Which cubic operators a lower bound can do without

Example 1: FeCl⁻ (singlet), in 6-31G

FeCl⁻. Its nuclei are fixed at these points, in Å:
Fe 0 0 −0.862
Cl 0 0 1.318
We keep 16 electrons in 26 localized RHF/6-31G orbitals, and freeze 28 core electrons. Filled in Hartree–Fock: 1 = dyz(Fe), 2 = d(Fe), 3 = dxy(Fe), 4 = s(Fe), 5 = s(Cl), 6 = pz(Cl), 7 = px(Cl), 8 = py(Cl). Empty: 9 = dxz(Fe), 10 = d′(Fe). Outer (empty, and beyond the valence shells): 11–22 = s, px, py, pz, px′, py′, pz′, dxy, dyz, dz², dxz, dx²−y² on Fe; 23–26 = s, px, py, pz on Cl.

H is the Hamiltonian in these orbitals, defined by its integrals rounded to doubles, and E₀ is its lowest singlet energy, in this finite basis and not the continuum. Energies are in millihartree, measured from the Hartree–Fock energy, rounded to −1721.62017 hartree. Hartree–Fock means the solution that our iterations reach, which need not be the lowest. Bounds are proved, rounding errors included, and other numbers are only computed. The bounds are rounded outwards, and the windows between them come from the printed numbers. A solve can stop short of its optimum, usually by under 0.1 millihartree, so two solves of the same program can differ slightly.

A lower bound L comes from a semidefinite program that writes H − L as a sum of squares, plus terms that vanish at this electron number and spin. The P, Q and G conditions supply the squares O†O in which O is a sum of terms a_p a_q (P), of terms a†_p a†_q (Q), or of terms a†_p a_q and a constant (G). The T2′ condition supplies (C + u)†(C + u) + (C + v)(C + v)†, whose three-body parts cancel. Here C is a sum of cubic terms a†_p a_q a_r, and u and v are sums of single annihilators. We use the doublet part of T2′, in which C has spin ½ and is a sum of terms E_pq a_r, where E_pq = a†_p↑ a_q↑ + a†_p↓ a_q↓. The dual program minimizes the energy over one- and two-electron density matrices that give the vanishing terms a zero mean and no allowed square a negative one. No real state need have these relaxed density matrices. A square's mean is a quadratic form in its coefficients, so each condition says that this form's matrix has no negative eigenvalue. To write it, we normal-order the terms with respect to Hartree–Fock, and count distinct products of spin-orbital operators as orthonormal.

An upper bound comes from a trial state, for which we try two or more choices of orbitals and starting point, suggested by a rough solve with T2′, and keep the most promising. Apart from the bound, we compute the state's second-order perturbation correction, from a random sample of its terms if there are too many to sum.

A selected-CI trial state of about 1 million determinants in natural orbitals gives E₀ ≤ −197.3, and second-order perturbation theory would lower its energy by 4.8. P, Q and G give E₀ ≥ −338.8, so the window between the bounds is 141.5 wide.

The whole T2′ matrix has rows for 26³ = 17576 index triples pqr. It gives E₀ ≥ −227.7, a window of 30.4. We now shrink it. Each round tries removing each of several sets of triples, solves again, and keeps the removal that loses least per triple. We stop after 11 rounds, or sooner if we have lost 40% of the whole matrix's gain or have fewer than four candidates.

The sets are built from these groups of orbitals. A group's change in occupation is the sum of |occupation − Hartree–Fock occupation| over its orbitals.
group | orbitals | change in occupation in the trial state
filled(Fe) | 1–4 | 2.753
filled(Cl) | 5–8 | 0.161
empty(Fe) | 9, 10 | 2.631
outer(Fe) | 11–22 | 0.238
outer(Cl) | 23–26 | 0.046

Two measures of a set come from the present certificate, before any new solve. Its weight is its share of the squared coefficients of all the cubic terms. Its deletion cost is the mean that the squares would have at the relaxed density matrices, where they now vanish, if we just deleted those terms.

We consider the sets of triples with at least k indices in a union of up to k groups, for k = 1, 2 or 3. A round's candidates are those that hold between 5% and 60% of the remaining triples, counting as one any that would remove the same triples. We measure them all, or a random 50 if there are more. If there are more than eight, we try the five with the lowest ratio of deletion cost to (triples removed)^1.5, and three others at random.

Round 1, with 17576 triples. We try 8 of the 30 candidates.
set | triples | weight | deletion cost
(a) at least one index in filled(Cl) | 6928 | 40% | 80.6
(b) at least two indices in outer(Fe) | 7776 | 36% | 68.3
(c) at least one index in outer(Cl) | 6928 | 32% | 50.8
(d) at least two indices in empty(Fe) ∪ outer(Fe) | 9800 | 41% | 282
(e) all three indices in outer(Fe) ∪ outer(Cl) | 4096 | 15% | 26.7
(f) all three indices in filled(Fe) ∪ filled(Cl) ∪ outer(Fe) | 8000 | 50% | 179
(g) all three indices in filled(Cl) ∪ empty(Fe) ∪ outer(Cl) | 1000 | 21% | 107
(h) all three indices in filled(Cl) ∪ outer(Fe) ∪ outer(Cl) | 8000 | 42% | 62.3
Losses (here and below, from the unrounded bounds), smallest first: (e) 3.1, (b) 17.3, (g) 18.5, (c) 20.6, (h) 24.0, (a) 38.0, (f) 74.7, (d) 75.0.
We remove (e), which leaves E₀ ≥ −230.7, a window of 33.4.

Round 2, with 13480 triples. We try 8 of the 28 candidates.
set | triples | weight | deletion cost
(a) at least one index in filled(Cl) | 6928 | 49% | 67.9
(b) at least two indices in outer(Fe) | 4320 | 33% | 46.4
(c) at least one index in outer(Cl) | 4560 | 33% | 47.1
(d) all three indices in filled(Cl) ∪ outer(Fe) | 2368 | 13% | 18.6
(e) all three indices in empty(Fe) ∪ outer(Fe) | 1016 | 10% | 60.5
(f) at least two indices in outer(Fe) ∪ outer(Cl) | 7680 | 61% | 76.2
(g) all three indices in filled(Fe) ∪ filled(Cl) ∪ outer(Fe) | 6272 | 45% | 209
(h) all three indices in filled(Cl) ∪ empty(Fe) ∪ outer(Fe) | 4104 | 26% | 143
Losses, smallest first: (d) 8.9, (b) 15.2, (c) 19.7, (e) 20.5, (f) 22.6, (h) 33.4, (a) 41.1, (g) 75.1.
We remove (f), which leaves E₀ ≥ −253.4, a window of 56.1.

Round 3, with 5800 triples. We try 8 of the 25 candidates.
set | triples | weight | deletion cost
(a) at least two indices in empty(Fe) | 296 | 10% | 180
(b) at least one index in outer(Cl) | 1200 | 43% | 25.4
(c) at least two indices in filled(Fe) ∪ empty(Fe) | 2376 | 35% | 95.5
(d) all three indices in filled(Cl) ∪ outer(Fe) | 640 | 13% | 10.6
(e) at least two indices in filled(Cl) ∪ outer(Fe) | 2848 | 53% | 48.5
(f) at least two indices in filled(Cl) ∪ outer(Cl) | 1696 | 60% | 41.4
(g) at least two indices in empty(Fe) ∪ outer(Fe) | 1448 | 15% | 205
(h) all three indices in filled(Cl) ∪ outer(Fe) ∪ outer(Cl) | 832 | 43% | 41.2
Losses, smallest first: (d) 7.4, (b) 11.4, (h) 13.6, (f) 17.2, (e) 24.4, (a) 37.2, (g) 57.3, (c) 78.8.
We remove (e), which leaves E₀ ≥ −277.8, a window of 80.5.

Of the 111.1 that the whole matrix gains over P, Q and G, 77% of the triples keep 97% and 17% of the triples keep 55%.

Example 2: the singlet BH₂N (SMILES [B]N), in 6-31G

The definitions and methods carry over from above, with every symbol now referring to this example.

The singlet BH₂N (SMILES [B]N). Its nuclei are fixed at these points, in Å:
B 0 0 −0.943
N 0 0 0.399
H3 0 −0.839 0.962
H4 0 0.839 0.962
We keep 10 electrons in 20 localized RHF/6-31G orbitals, and freeze 4 core electrons. Filled in Hartree–Fock: 1 = sp(B), 2 = σ(B–N), 3 = πx(B–N), 4 = σ(N–H3), 5 = σ(N–H4). Empty: 6 = py(B), 7 = σ*(B–N), 8 = πx*(B–N), 9 = σ*(N–H3), 10 = σ*(N–H4). Outer (empty, and beyond the valence shells): 11–14 = s, px, py, pz on B; 15–18 = s, px, py, pz on N; 19 = s on H3; 20 = s on H4.

Energies are in millihartree, measured from the Hartree–Fock energy, rounded to −80.20786 hartree.

A selected-CI trial state of about 2 million determinants in natural orbitals gives E₀ ≤ −176.3, and second-order perturbation theory would lower its energy by 0.02. P, Q and G give E₀ ≥ −222.1, so the window between the bounds is 45.8 wide.

The whole T2′ matrix has rows for 20³ = 8000 index triples pqr. It gives E₀ ≥ −177.6, a window of 1.3. We now shrink it.

The sets are built from these groups of orbitals.
group | orbitals | change in occupation in the trial state
sp(B) | 1 | 0.115
σ(B–N) | 2, 7 | 0.042
πx(B–N) | 3, 8 | 0.098
N–H bonds | 4, 5, 9, 10 | 0.103
py(B) | 6 | 0.070
outer(heavy atoms) | 11–18 | 0.038
outer(H) | 19, 20 | 0.004

We consider the sets of triples with at least k indices in a union of up to k groups, for k = 1, 2 or 3.

Round 1, with 8000 triples. We try 8 of the 52 candidates.
set | triples | weight | deletion cost
(a) at least one index in N–H bonds | 3904 | 44% | 77.2
(b) at least one index in py(B) | 1141 | 15% | 28.3
(c) all three indices in outer(heavy atoms) | 512 | 1.8% | 0.13
(d) at least two indices in outer(heavy atoms) | 2816 | 31% | 7.3
(e) all three indices in outer(heavy atoms) ∪ outer(H) | 1000 | 3.1% | 0.21
(f) at least two indices in outer(heavy atoms) ∪ outer(H) | 4000 | 44% | 9.9
(g) all three indices in N–H bonds ∪ py(B) ∪ outer(heavy atoms) | 2197 | 23% | 40.2
(h) all three indices in py(B) ∪ outer(heavy atoms) ∪ outer(H) | 1331 | 7.8% | 1.5
Losses (here and below, from the unrounded bounds), smallest first: (c) 0.08, (e) 0.15, (h) 0.34, (d) 4.2, (f) 5.7, (b) 10.1, (g) 11.7, (a) 34.9.
We remove (e), which leaves E₀ ≥ −177.8, a window of 1.5.

Round 2, with 7000 triples. We try 8 of the 46 candidates.
set | triples | weight | deletion cost
(a) at least two indices in N–H bonds | 832 | 22% | 50.5
(b) at least two indices in outer(heavy atoms) | 1920 | 31% | 6.9
(c) at least one index in outer(H) | 1680 | 18% | 5.9
(d) at least two indices in sp(B) ∪ πx(B–N) | 486 | 13% | 47.7
(e) at least two indices in σ(B–N) ∪ N–H bonds | 1728 | 31% | 72.2
(f) at least two indices in σ(B–N) ∪ outer(heavy atoms) | 3104 | 43% | 32.1
(g) at least two indices in py(B) ∪ outer(heavy atoms) | 2506 | 39% | 25.4
(h) at least two indices in outer(heavy atoms) ∪ outer(H) | 3000 | 43% | 9.2
Losses, smallest first: (b) 4.1, (h) 5.5, (c) 6.0, (g) 7.4, (d) 14.9, (a) 17.3, (f) 18.0, (e) 28.6.
We remove (h), which leaves E₀ ≥ −183.3, a window of 7.0.

Round 3, with 4000 triples. We try 8 of the 49 candidates.
set | triples | weight | deletion cost
(a) at least two indices in σ(B–N) | 224 | 12% | 13.2
(b) at least one index in σ(B–N) | 1568 | 36% | 36.1
(c) at least one index in πx(B–N) | 1568 | 33% | 48.4
(d) at least one index in outer(H) | 600 | 8.6% | 4.5
(e) at least two indices in σ(B–N) ∪ py(B) | 486 | 19% | 21.1
(f) at least two indices in σ(B–N) ∪ outer(heavy atoms) | 992 | 25% | 21.5
(g) at least two indices in N–H bonds ∪ outer(heavy atoms) | 1984 | 49% | 54.0
(h) at least two indices in py(B) ∪ outer(heavy atoms) | 490 | 8.8% | 7.2
Losses, smallest first: (h) 3.3, (d) 4.7, (a) 8.3, (e) 12.3, (f) 14.2, (c) 22.9, (g) 25.3, (b) 25.5.
We remove (h), which leaves E₀ ≥ −186.6, a window of 10.3.

Round 4, with 3510 triples. We try 8 of the 46 candidates.
set | triples | weight | deletion cost
(a) at least one index in σ(B–N) | 1466 | 38% | 35.0
(b) at least one index in outer(heavy atoms) | 1944 | 43% | 29.8
(c) at least one index in outer(H) | 594 | 9.9% | 4.3
(d) at least two indices in sp(B) ∪ πx(B–N) | 486 | 18% | 37.9
(e) at least two indices in σ(B–N) ∪ outer(heavy atoms) | 896 | 26% | 20.1
(f) at least two indices in N–H bonds ∪ outer(heavy atoms) | 1792 | 55% | 51.4
(g) at least two indices in N–H bonds ∪ outer(H) | 1120 | 45% | 41.9
(h) all three indices in σ(B–N) ∪ N–H bonds ∪ outer(heavy atoms) | 1080 | 47% | 45.1
Losses, smallest first: (c) 4.6, (e) 13.4, (d) 16.8, (b) 20.1, (h) 21.1, (g) 21.7, (a) 24.1, (f) 25.2.
We remove (c), which leaves E₀ ≥ −191.3, a window of 15.0.

Round 5, with 2916 triples. We try 8 of the 36 candidates.
set | triples | weight | deletion cost
(a) at least two indices in σ(B–N) | 200 | 14% | 12.0
(b) at least one index in σ(B–N) | 1250 | 37% | 33.8
(c) at least one index in πx(B–N) | 1250 | 30% | 44.2
(d) at least two indices in σ(B–N) ∪ N–H bonds | 1512 | 67% | 50.9
(e) at least two indices in σ(B–N) ∪ outer(heavy atoms) | 872 | 26% | 19.1
(f) at least two indices in N–H bonds ∪ py(B) | 856 | 46% | 35.5
(g) at least two indices in N–H bonds ∪ outer(heavy atoms) | 1696 | 58% | 43.2
(h) all three indices in πx(B–N) ∪ N–H bonds ∪ py(B) | 324 | 29% | 36.0
Losses, smallest first: (a) 7.8, (e) 12.4, (h) 14.3, (c) 19.6, (f) 19.8, (g) 21.8, (b) 21.9, (d) 25.2.
We remove (g), which leaves E₀ ≥ −213.1, a window of 36.8.

Of the 44.5 that the whole matrix gains over P, Q and G, 88% of the triples keep 100% and 15% of the triples keep 20%.

Example 3: thiozone, in 6-31G

The definitions and methods carry over from above, with every symbol now referring to this example.

Thiozone (S₃, SMILES S=S=S, with its heavy atoms numbered from the left). Its nuclei are fixed at these points, in Å:
S1 0 −1.636 0.341
S2 0 0 −0.682
S3 0 1.636 0.341
We keep 18 electrons in 24 localized RHF/6-31G orbitals, and freeze 30 core electrons. Filled in Hartree–Fock: 1 = s(S1), 2 = p(S1), 3 = σ(S1–S2), 4 = πx(S1–S2), 5 = sp(S2), 6 = σ(S2–S3), 7 = πx(S2–S3), 8 = s(S3), 9 = p(S3). Empty: 10 = σ*(S1–S2), 11 = πx*(S1–S2–S3), 12 = σ*(S2–S3). Outer (empty, and beyond the valence shells): 13–16 = s, px, py, pz on S1; 17–20 = s, px, py, pz on S2; 21–24 = s, px, py, pz on S3.

Energies are in millihartree, measured from the Hartree–Fock energy, rounded to −1192.33222 hartree.

A selected-CI trial state of about 1 million determinants in natural orbitals gives E₀ ≤ −214.7, and second-order perturbation theory would lower its energy by 2.7. P, Q and G give E₀ ≥ −288.9, so the window between the bounds is 74.2 wide.

The whole T2′ matrix has rows for 24³ = 13824 index triples pqr. It gives E₀ ≥ −220.8, a window of 6.1. We now shrink it.

We sort the orbitals into classes: c = 4, 7, 11 (most correlated, with an occupation in the trial state more than 0.1 from Hartree–Fock's); f = 1–3, 5, 6, 8, 9 (other filled); e = 10, 12 (other empty valence); o = 13–24 (outer). A pattern such as o†co stands for the terms a†_p a_q a_r with p in o, one of q and r in c and the other in o, and ∗ is any orbital.

We consider the patterns with at most one ∗.

Round 1, with 13824 triples. We try 8 of the 21 candidates.
set | triples | weight | deletion cost
f†c∗ | 945 | 13% | 12.9
f†fo | 1176 | 2.3% | 0.96
o†fo | 2016 | 23% | 4.7
o†f∗ | 3444 | 25% | 39.1
o†oo | 1728 | 2.5% | 0.35
o†o∗ | 5184 | 46% | 8.9
∗†fo | 4032 | 30% | 8.0
∗†oo | 3456 | 2.9% | 6.3
Losses (here and below, from the unrounded bounds), smallest first: o†oo 0.22, f†fo 0.56, o†fo 1.9, ∗†oo 1.9, ∗†fo 5.2, f†c∗ 5.3, o†o∗ 6.0, o†f∗ 11.7.
We remove o†oo, which leaves E₀ ≥ −221.0, a window of 6.3.

Round 2, with 12096 triples. We try 8 of the 22 candidates.
set | triples | weight | deletion cost
f†fo | 1176 | 1.6% | 0.69
f†f∗ | 2009 | 31% | 13.3
f†oo | 1008 | 0.1% | 4.2
o†c∗ | 1620 | 16% | 16.8
o†fo | 2016 | 25% | 5.0
o†e∗ | 1104 | 7.3% | 2.2
o†o∗ | 3456 | 46% | 8.9
∗†fo | 4032 | 31% | 7.6
Losses, smallest first: f†fo 0.59, f†oo 1.4, o†e∗ 2.4, o†fo 2.6, o†o∗ 5.8, ∗†fo 6.0, o†c∗ 10.9, f†f∗ 11.7.
We remove f†fo, which leaves E₀ ≥ −221.6, a window of 6.9.

Round 3, with 10920 triples. We try 8 of the 24 candidates.
set | triples | weight | deletion cost
e†o∗ | 864 | 4.1% | 1.3
o†eo | 576 | 4.3% | 0.56
o†e∗ | 1104 | 6.0% | 2.0
o†o∗ | 3456 | 51% | 11.1
∗†cf | 1008 | 15% | 34.9
∗†fo | 2856 | 37% | 9.1
∗†eo | 1152 | 4.8% | 8.6
∗†oo | 1728 | 0.2% | 4.6
Losses, smallest first: o†eo 0.52, e†o∗ 0.84, ∗†oo 1.9, o†e∗ 2.8, ∗†eo 4.2, ∗†fo 5.4, o†o∗ 8.6, ∗†cf 15.5.
We remove o†eo, which leaves E₀ ≥ −222.1, a window of 7.4.

Round 4, with 10344 triples. We try 8 of the 23 candidates.
set | triples | weight | deletion cost
c†o∗ | 1296 | 1.2% | 3.9
e†f∗ | 574 | 7.0% | 28.6
e†o∗ | 864 | 5.1% | 1.4
o†e∗ | 528 | 1.6% | 0.96
o†o∗ | 2880 | 49% | 11.0
∗†fo | 2856 | 41% | 9.7
∗†eo | 576 | 0.4% | 6.4
∗†oo | 1728 | 0.2% | 4.3
Losses, smallest first: e†o∗ 1.2, ∗†oo 1.9, o†e∗ 2.3, c†o∗ 3.2, ∗†eo 3.7, ∗†fo 6.4, o†o∗ 8.1, e†f∗ 10.0.
We remove ∗†oo, which leaves E₀ ≥ −224.0, a window of 9.3.

Round 5, with 8616 triples. We try 8 of the 24 candidates.
set | triples | weight | deletion cost
c†fo | 504 | 1.0% | 0.25
c†o∗ | 864 | 1.4% | 2.8
o†f∗ | 3444 | 42% | 45.9
o†o∗ | 2880 | 54% | 15.7
∗†cf | 1008 | 14% | 37.3
∗†co | 1728 | 15% | 7.2
∗†fo | 2856 | 46% | 14.7
∗†eo | 576 | 0.3% | 5.1
Losses, smallest first: c†fo 0.38, c†o∗ 2.7, ∗†eo 3.3, ∗†co 6.2, ∗†fo 10.0, o†o∗ 13.4, ∗†cf 18.4, o†f∗ 27.9.
We remove c†fo, which leaves E₀ ≥ −224.4, a window of 9.7.

Round 6, with 8112 triples. We try 8 of the 21 candidates.
set | triples | weight | deletion cost
o†cf | 504 | 0.6% | 12.0
o†ff | 588 | 0.6% | 22.1
o†fo | 2016 | 40% | 10.9
o†e∗ | 528 | 1.7% | 1.7
o†o∗ | 2880 | 55% | 16.3
∗†co | 1728 | 16% | 7.8
∗†fo | 2352 | 45% | 14.4
∗†eo | 576 | 0.3% | 5.3
Losses, smallest first: o†e∗ 3.2, ∗†eo 3.6, ∗†co 6.7, o†fo 8.0, ∗†fo 9.7, o†cf 10.7, o†ff 12.3, o†o∗ 14.1.
We remove ∗†co, which leaves E₀ ≥ −231.2, a window of 16.5.

Round 7, with 6384 triples. We try 8 of the 21 candidates.
set | triples | weight | deletion cost
f†c∗ | 441 | 11% | 6.1
e†fo | 336 | 5.3% | 1.7
e†o∗ | 432 | 5.4% | 1.9
o†fe | 336 | 1.0% | 1.2
o†fo | 2016 | 49% | 14.1
o†f∗ | 3444 | 51% | 49.7
o†e∗ | 528 | 1.8% | 1.7
∗†fo | 2352 | 54% | 17.4
Losses, smallest first: e†fo 1.4, e†o∗ 1.7, o†fe 2.6, o†e∗ 3.6, f†c∗ 4.7, o†fo 10.7, ∗†fo 13.6, o†f∗ 33.6.
We remove e†o∗, which leaves E₀ ≥ −232.8, a window of 18.1.

Round 8, with 5952 triples. We try 8 of the 17 candidates.
set | triples | weight | deletion cost
c†f∗ | 357 | 6.0% | 21.8
f†f∗ | 833 | 29% | 12.6
f†e∗ | 644 | 4.7% | 18.0
o†fe | 336 | 1.4% | 1.6
o†fo | 2016 | 53% | 15.2
o†f∗ | 3444 | 56% | 50.2
o†e∗ | 528 | 2.4% | 2.2
∗†fe | 672 | 7.5% | 6.9
Losses, smallest first: o†fe 2.7, o†e∗ 3.9, ∗†fe 8.1, f†e∗ 9.9, o†fo 12.3, c†f∗ 12.3, f†f∗ 14.1, o†f∗ 35.4.
We remove o†fo, which leaves E₀ ≥ −245.1, a window of 30.4.

Round 9, with 3936 triples. We try 8 of the 21 candidates.
set | triples | weight | deletion cost
f†cf | 294 | 12% | 2.1
f†c∗ | 441 | 17% | 4.2
f†f∗ | 833 | 57% | 10.5
f†e∗ | 644 | 12% | 13.6
e†f∗ | 238 | 5.7% | 21.0
o†fe | 336 | 2.4% | 0.95
o†e∗ | 528 | 4.6% | 1.5
∗†fe | 672 | 17% | 5.3
Losses, smallest first: f†cf 2.0, o†fe 2.9, f†c∗ 3.3, o†e∗ 3.8, f†e∗ 7.8, ∗†fe 7.9, e†f∗ 12.9, f†f∗ 13.2.
We remove f†cf, which leaves E₀ ≥ −247.1, a window of 32.4.

Round 10, with 3642 triples. We try 8 of the 21 candidates.
set | triples | weight | deletion cost
c†e∗ | 276 | 4.5% | 6.9
o†cf | 504 | 2.1% | 11.4
o†ff | 588 | 2.7% | 22.2
o†fe | 336 | 2.6% | 0.85
o†f∗ | 1428 | 7.4% | 34.9
o†e∗ | 528 | 5.2% | 1.4
∗†fe | 672 | 18% | 5.2
∗†eo | 480 | 0.8% | 5.6
Losses, smallest first: o†fe 3.0, o†e∗ 3.7, c†e∗ 3.9, ∗†eo 3.9, ∗†fe 7.9, o†cf 12.6, o†ff 16.7, o†f∗ 22.3.
We remove o†e∗, which leaves E₀ ≥ −250.7, a window of 36.0.

Of the 68.1 that the whole matrix gains over P, Q and G, 75% of the triples keep 98%, 59% of the triples keep 95% and 23% of the triples keep 56%.

Example 4: the singlet CH₂S (SMILES [CH]S) with its H3–C–S–H4 dihedral at 90°, in 6-31G

The definitions and methods carry over from above, with every symbol now referring to this example.

The singlet CH₂S (SMILES [CH]S), turned about its C–S bond so that the dihedral H3–C–S–H4 is 90° (from 180°). Its nuclei are fixed at these points, in Å:
C −0.101 0.204 −1.135
S −0.056 −0.107 0.475
H3 0.697 −0.389 −1.606
H4 0.808 0.878 0.825
We keep 12 electrons in 20 localized RHF/6-31G orbitals, and freeze 12 core electrons. Filled in Hartree–Fock: 1 = sp(C), 2 = σ(C–S), 3 = σ(C–H3), 4 = sp(S), 5 = p(S), 6 = σ(S–H4). Empty: 7 = p(C), 8 = σ*(C–S), 9 = σ*(C–H3), 10 = σ*(S–H4). Outer (empty, and beyond the valence shells): 11–14 = s, px, py, pz on C; 15–18 = s, px, py, pz on S; 19 = s on H3; 20 = s on H4.

Energies are in millihartree, measured from the Hartree–Fock energy, rounded to −436.28648 hartree.

A selected-CI trial state of about 500,000 determinants in localized orbitals gives E₀ ≤ −151.2, and second-order perturbation theory would lower its energy by 0.89. P, Q and G give E₀ ≥ −222.1, so the window between the bounds is 70.9 wide.

The whole T2′ matrix has rows for 20³ = 8000 index triples pqr. It gives E₀ ≥ −155.6, a window of 4.4. We now shrink it.

The sets are built from these groups of orbitals. A group's change in occupation is the sum of |occupation − Hartree–Fock occupation| over its orbitals.
group | orbitals | change in occupation in the trial state
sp(C) | 1 | 0.224
σ(C–S) | 2, 8 | 0.065
σ(C–H3) | 3, 9 | 0.060
filled(S) | 4, 5 | 0.085
σ(S–H4) | 6, 10 | 0.078
p(C) | 7 | 0.259
outer(heavy atoms) | 11–18 | 0.050
outer(H) | 19, 20 | 0.005

We consider the sets of triples with at least k indices in a union of up to k groups, for k = 1, 2 or 3.

Round 1, with 8000 triples. We try 8 of the 64 candidates.
set | triples | weight | deletion cost
(a) at least two indices in outer(heavy atoms) | 2816 | 33% | 9.7
(b) at least one index in outer(H) | 2168 | 23% | 6.2
(c) at least two indices in σ(C–S) ∪ filled(S) | 832 | 13% | 39.3
(d) all three indices in filled(S) ∪ outer(heavy atoms) | 1000 | 16% | 11.6
(e) at least two indices in filled(S) ∪ outer(heavy atoms) | 4000 | 44% | 30.8
(f) all three indices in outer(heavy atoms) ∪ outer(H) | 1000 | 3.0% | 0.35
(g) at least two indices in outer(heavy atoms) ∪ outer(H) | 4000 | 47% | 12.6
(h) all three indices in sp(C) ∪ p(C) ∪ outer(heavy atoms) | 1000 | 15% | 19.8
Losses (here and below, from the unrounded bounds), smallest first: (f) 0.22, (d) 4.9, (b) 5.6, (a) 7.1, (h) 7.8, (g) 9.3, (c) 21.4, (e) 23.6.
We remove (f), which leaves E₀ ≥ −155.9, a window of 4.7.

Round 2, with 7000 triples. We try 8 of the 58 candidates.
set | triples | weight | deletion cost
(a) at least one index in outer(H) | 1680 | 21% | 6.4
(b) at least two indices in σ(C–S) ∪ outer(heavy atoms) | 3104 | 42% | 36.5
(c) at least two indices in σ(C–H3) ∪ outer(H) | 728 | 21% | 24.2
(d) at least two indices in filled(S) ∪ outer(heavy atoms) | 3104 | 44% | 30.7
(e) at least two indices in σ(S–H4) ∪ outer(heavy atoms) | 3104 | 50% | 36.7
(f) at least two indices in outer(heavy atoms) ∪ outer(H) | 3000 | 47% | 12.3
(g) all three indices in σ(S–H4) ∪ p(C) ∪ outer(heavy atoms) | 819 | 14% | 22.6
(h) all three indices in σ(S–H4) ∪ outer(heavy atoms) ∪ outer(H) | 728 | 15% | 17.3
Losses, smallest first: (h) 5.1, (a) 5.6, (g) 7.8, (f) 9.1, (c) 10.6, (e) 22.7, (d) 23.5, (b) 27.9.
We remove (f), which leaves E₀ ≥ −165.0, a window of 13.8.

Round 3, with 4000 triples. We try 8 of the 54 candidates.
set | triples | weight | deletion cost
(a) at least one index in σ(C–S) | 1568 | 33% | 36.4
(b) at least one index in σ(C–H3) | 1568 | 33% | 32.1
(c) at least one index in σ(S–H4) | 1568 | 31% | 29.3
(d) at least one index in outer(H) | 600 | 5.9% | 4.7
(e) at least two indices in sp(C) ∪ filled(S) | 486 | 18% | 44.1
(f) at least two indices in filled(S) ∪ σ(S–H4) | 832 | 32% | 38.6
(g) at least two indices in σ(S–H4) ∪ outer(heavy atoms) | 992 | 24% | 22.5
(h) at least two indices in σ(S–H4) ∪ outer(H) | 416 | 19% | 18.2
Losses, smallest first: (d) 4.1, (h) 10.2, (g) 15.3, (e) 17.3, (f) 22.5, (c) 27.1, (b) 29.7, (a) 39.0.
We remove (d), which leaves E₀ ≥ −169.0, a window of 17.8.

Round 4, with 3400 triples. We try 8 of the 49 candidates.
set | triples | weight | deletion cost
(a) at least one index in σ(C–H3) | 1352 | 33% | 27.4
(b) at least one index in filled(S) | 1352 | 32% | 34.2
(c) at least one index in σ(S–H4) | 1352 | 30% | 24.7
(d) at least two indices in σ(C–H3) ∪ outer(heavy atoms) | 968 | 26% | 20.5
(e) at least two indices in σ(S–H4) ∪ outer(heavy atoms) | 968 | 24% | 18.1
(f) all three indices in σ(C–S) ∪ filled(S) ∪ outer(heavy atoms) | 448 | 19% | 25.0
(g) all three indices in σ(C–S) ∪ p(C) ∪ outer(heavy atoms) | 243 | 11% | 18.1
(h) all three indices in σ(C–H3) ∪ σ(S–H4) ∪ outer(heavy atoms) | 448 | 24% | 21.4
Losses, smallest first: (g) 9.3, (h) 10.2, (e) 14.3, (d) 14.5, (f) 14.7, (c) 25.5, (a) 27.7, (b) 28.6.
We remove (e), which leaves E₀ ≥ −183.4, a window of 32.2.

Of the 66.5 that the whole matrix gains over P, Q and G, 88% of the triples keep 100% and 30% of the triples keep 58%.

Example 5: the thiocyanate ion with its N–C bond stretched to 1.35 Å, in 6-31G

The definitions and methods carry over from above, with every symbol now referring to this example.

The thiocyanate ion (CNS⁻, SMILES N#C[S-]), with its N–C bond stretched from 1.16 to 1.35 Å. Its nuclei are fixed at these points, in Å:
N 0 0 1.918
C 0 0 0.568
S 0 0 −1.052
We keep 16 electrons in 24 localized RHF/6-31G orbitals, and freeze 14 core electrons. Filled in Hartree–Fock: 1 = sp(N), 2 = σ(N–C), 3 = πx(N–C), 4 = πy(N–C), 5 = σ(C–S), 6 = s(S), 7 = px(S), 8 = py(S). Empty: 9 = σ*(N–C), 10 = πx*(N–C), 11 = πy*(N–C), 12 = σ*(C–S). Outer (empty, and beyond the valence shells): 13–16 = s, px, py, pz on N; 17–20 = s, px, py, pz on C; 21–24 = s, px, py, pz on S.

Energies are in millihartree, measured from the Hartree–Fock energy, rounded to −489.73891 hartree.

A selected-CI trial state of about 1 million determinants in localized orbitals gives E₀ ≤ −300.2, and second-order perturbation theory would lower its energy by 1.8. P, Q and G give E₀ ≥ −386.9, so the window between the bounds is 86.7 wide.

The whole T2′ matrix has rows for 24³ = 13824 index triples pqr. It gives E₀ ≥ −305.9, a window of 5.7. We now shrink it.

The sets are built from these groups of orbitals. A group's change in occupation is the sum of |occupation − Hartree–Fock occupation| over its orbitals.
group | orbitals | change in occupation in the trial state
sp(N) | 1 | 0.026
σ(N–C) | 2, 9 | 0.071
π(N–C) | 3, 4, 10, 11 | 0.416
σ(C–S) | 5, 12 | 0.068
filled(S) | 6–8 | 0.084
outer(heavy atoms) | 13–24 | 0.085

We consider the sets of triples with at least k indices in a union of up to k groups, for k = 1, 2 or 3.

Round 1, with 13824 triples. We try 8 of the 34 candidates.
set | triples | weight | deletion cost
(a) all three indices in outer(heavy atoms) | 1728 | 4.2% | 0.74
(b) at least two indices in outer(heavy atoms) | 6912 | 48% | 27.2
(c) at least two indices in sp(N) ∪ filled(S) | 1024 | 16% | 35.8
(d) all three indices in sp(N) ∪ outer(heavy atoms) | 2197 | 12% | 8.6
(e) at least two indices in sp(N) ∪ outer(heavy atoms) | 7774 | 56% | 44.7
(f) at least two indices in σ(N–C) ∪ σ(C–S) | 1024 | 13% | 46.2
(g) all three indices in σ(C–S) ∪ outer(heavy atoms) | 2744 | 12% | 11.5
(h) all three indices in σ(C–S) ∪ filled(S) ∪ outer(heavy atoms) | 4913 | 32% | 44.1
Losses (here and below, from the unrounded bounds), smallest first: (a) 0.28, (d) 4.2, (g) 6.1, (c) 8.1, (b) 14.3, (h) 24.1, (f) 25.0, (e) 28.6.
We remove (a), which leaves E₀ ≥ −306.2, a window of 6.0.

Round 2, with 12096 triples. We try 8 of the 34 candidates.
set | triples | weight | deletion cost
(a) at least one index in filled(S) | 4563 | 32% | 59.5
(b) at least two indices in outer(heavy atoms) | 5184 | 48% | 25.8
(c) at least two indices in sp(N) ∪ outer(heavy atoms) | 6046 | 56% | 43.4
(d) at least two indices in σ(N–C) ∪ outer(heavy atoms) | 6896 | 58% | 58.5
(e) at least two indices in σ(C–S) ∪ outer(heavy atoms) | 6896 | 57% | 56.2
(f) all three indices in filled(S) ∪ outer(heavy atoms) | 1647 | 17% | 22.2
(g) all three indices in sp(N) ∪ σ(C–S) ∪ outer(heavy atoms) | 1647 | 17% | 18.5
(h) all three indices in σ(C–S) ∪ filled(S) ∪ outer(heavy atoms) | 3185 | 29% | 43.0
Losses, smallest first: (f) 9.7, (g) 11.0, (b) 14.0, (h) 23.8, (c) 28.3, (e) 36.4, (a) 38.4, (d) 38.6.
We remove (b), which leaves E₀ ≥ −320.2, a window of 20.0.

Round 3, with 6912 triples. We try 8 of the 38 candidates.
set | triples | weight | deletion cost
(a) at least one index in σ(N–C) | 2312 | 34% | 51.3
(b) at least one index in σ(C–S) | 2312 | 32% | 40.7
(c) at least one index in filled(S) | 3267 | 32% | 55.6
(d) at least two indices in σ(N–C) ∪ filled(S) | 1550 | 27% | 49.6
(e) at least two indices in σ(N–C) ∪ outer(heavy atoms) | 1712 | 27% | 28.2
(f) at least two indices in σ(C–S) ∪ outer(heavy atoms) | 1712 | 25% | 23.8
(g) at least two indices in filled(S) ∪ outer(heavy atoms) | 2538 | 24% | 40.2
(h) all three indices in σ(C–S) ∪ filled(S) ∪ outer(heavy atoms) | 1025 | 25% | 37.6
Losses, smallest first: (h) 20.9, (f) 22.4, (e) 24.6, (g) 26.7, (d) 30.2, (b) 38.6, (c) 39.7, (a) 40.6.
We remove (g), which leaves E₀ ≥ −346.9, a window of 46.7.

Of the 81.0 that the whole matrix gains over P, Q and G, 88% of the triples keep 100% and 32% of the triples keep 49%.